The spinless Salpeter equation for a particle of mass 0.5 in a spiked oscillator

In the continuum in three dimensions (ħ = c = 1), H = √(p² + 0.25) + V(r), with V = r² + 0.1/√r. Bound the lowest level E for ℓ = 0, 1 and 3. Gaps are relative to the kinetic energy, without the rest mass.

Bounds are rounded outwards (lower ones down, upper ones up). Gaps and other percentages come from the printed numbers.

Two local substitutes for the root give lower bounds. One is Herbst's inequality, which in the sector ℓ is |p| ≥ C/r with C = 2Γ(ℓ/2 + 1)²/Γ(ℓ/2 + ½)². It's applied after √(p² + 0.25) ≥ s|p| + 0.5√(1 − s²) for any s in [0, 1]. The other uses that the square root is operator monotone: for any φ(r), 0.25 + p² ≥ M = 0.25 + φ′ + (2ℓ + 2)φ/r − φ², so H ≥ V + √M if M ≥ 0. From above, the root lies below each tangent (0.25 + p² + μ²)/(2μ), which gives a Schrödinger operator, and Ritz's method can take it exactly in momentum space. All bounds are proved in interval arithmetic. Brackets show the gap to the best bound on the other side.

For ℓ = 0, where the kinetic energy is about 1.16 (uncertified):
- With C = 2/π and s = 0.89, V + 0.89C/r ≥ 1.416, with its minimum at r ≈ 0.67, and the mass adds about 0.228, so E ≥ 1.64 (79%).
- φ = 2.3r/(1 + r²) gives M = 0.25 + 6.9/(1 + r²) − 9.89r²/(1 + r²)² and E ≥ 2.18 (32%), tightest at r ≈ 0.89.
- φ = 2.88r/(1 + r²) − 0.43r/(0.25 + r²) gives M = 0.25 − 1.29/(0.25 + r²) + 8.64/(1 + r²) + 0.6751r²/(0.25 + r²)² + 2.4768r²/((1 + r²)(0.25 + r²)) − 14.0544r²/(1 + r²)² and E ≥ 2.27 (25%), tightest at r ≈ 0.87.
- The best φ solves a Klein–Gordon problem: a validated node count shows 0.25 + p² ≥ max(2.39 − V, 0)², so E ≥ 2.39 (14%).
- The nonrelativistic tangent μ = 0.5 adds 0.5 to the level of p² + V, at most 3.103, so E ≤ 3.61 (105%).
- The tangent μ = 1.7 adds about 0.924 to the level of p²/3.4 + V, at most 1.746, so E ≤ 2.67 (24%).
- The radial function e^(−1.9r) has ⟨V⟩ ≈ 0.961 and ⟨p²⟩ = 3.61, so Jensen's inequality would put its kinetic term below 1.965. Its momentum density, ∝ p²/(p² + 3.61)⁴, gives about 1.713, so E ≤ 2.68 (25%).
- Polynomials of 4, 6 and 8 terms times e^(−4r) give E ≤ 2.5553, 2.5545 and 2.5544 (1.1 s).
So 2.39 ≤ E ≤ 2.5544, a gap of 14%. The last Ritz step gained under 0.1% of that.

For ℓ = 1, where the kinetic energy is about 1.81 (uncertified):
- With C = π/2 and s = 0.96, V + 0.96C/r ≥ 2.589, with its minimum at r ≈ 0.92, and the mass adds about 0.140, so E ≥ 2.72 (45%).
- φ = 2.3e^(−0.2r) gives M = 0.25 + 9.2e^(−0.2r)/r − 0.46e^(−0.2r) − 5.29e^(−0.4r) and E ≥ 3.06 (26%), tightest at r ≈ 0.99.
- φ = 2.3e^(−0.2r) − 23r e^(−5r) gives M = 0.25 + 9.2e^(−0.2r)/r − 0.46e^(−0.2r) − 5.29e^(−0.4r) − 115e^(−5r) + 115r e^(−5r) + 105.8r e^(−5.2r) − 529r²e^(−10r) and E ≥ 3.19 (19%), tightest at r ≈ 1.0.
- The best φ gives E ≥ 3.430 (5.4%).
- The nonrelativistic tangent μ = 0.5 adds 0.5 to the level of p² + V, at most 5.0852, so E ≤ 5.586 (119%).
- The tangent μ = 2.4 adds about 1.2521 to the level of p²/4.8 + V, at most 2.3858, so E ≤ 3.638 (11%).
- The radial function r e^(−2.6r) has ⟨V⟩ ≈ 1.2200 and ⟨p²⟩ = 6.76, so Jensen's inequality would put its kinetic term below 2.6477. Its momentum density, ∝ p⁴/(p² + 6.76)⁶, gives about 2.4174, so E ≤ 3.638 (11%).
- Polynomials of 4, 6 and 8 terms times r e^(−5r) give E ≤ 3.52879, 3.52855 and 3.52840 (1.2 s).
So 3.430 ≤ E ≤ 3.52840, a gap of 5.4%. The last Ritz step gained 0.15% of that.

For ℓ = 3, where the kinetic energy is about 2.90 (uncertified):
- With C = 9π/8 and s = 0.99, V + 0.99C/r ≥ 4.446, with its minimum at r ≈ 1.2, and the mass adds about 0.071, so E ≥ 4.51 (23%).
- φ = 3.46r e^(−0.5r) gives M = 0.25 + 31.14e^(−0.5r) − 1.73r e^(−0.5r) − 11.9716r²e^(−r) and E ≥ 4.79 (14%), tightest at r ≈ 1.0.
- φ = 3r e^(−0.5r) + 2.7r e^(−r) gives M = 0.25 + 27e^(−0.5r) − 1.5r e^(−0.5r) + 24.3e^(−r) − 2.7r e^(−r) − 9r²e^(−r) − 16.2r²e^(−1.5r) − 7.29r²e^(−2r) and E ≥ 4.94 (8.3%), tightest at r ≈ 1.3.
- The best φ gives E ≥ 5.143 (1.3%).
- The nonrelativistic tangent μ = 0.5 adds 0.5 to the level of p² + V, at most 9.0713, so E ≤ 9.572 (153%).
- The tangent μ = 3.5 adds about 1.7857 to the level of p²/7 + V, at most 3.4925, so E ≤ 5.279 (4.7%).
- The radial function r³ e^(−3.6r) has ⟨V⟩ ≈ 1.82951 and ⟨p²⟩ = 12.96, so Jensen's inequality would put its kinetic term below 3.6346. Its momentum density, ∝ p⁸/(p² + 12.96)¹⁰, gives about 3.44652, so E ≤ 5.277 (4.6%).
- Polynomials of 4, 6 and 8 terms times r³ e^(−5r) give E ≤ 5.18297, 5.18197 and 5.18191 (1.2 s).
So 5.143 ≤ E ≤ 5.18191, a gap of 1.3%. The last Ritz step gained 0.15% of that.

The step from ℓ = 0 to ℓ = 1 is therefore between 0.87 and 1.14.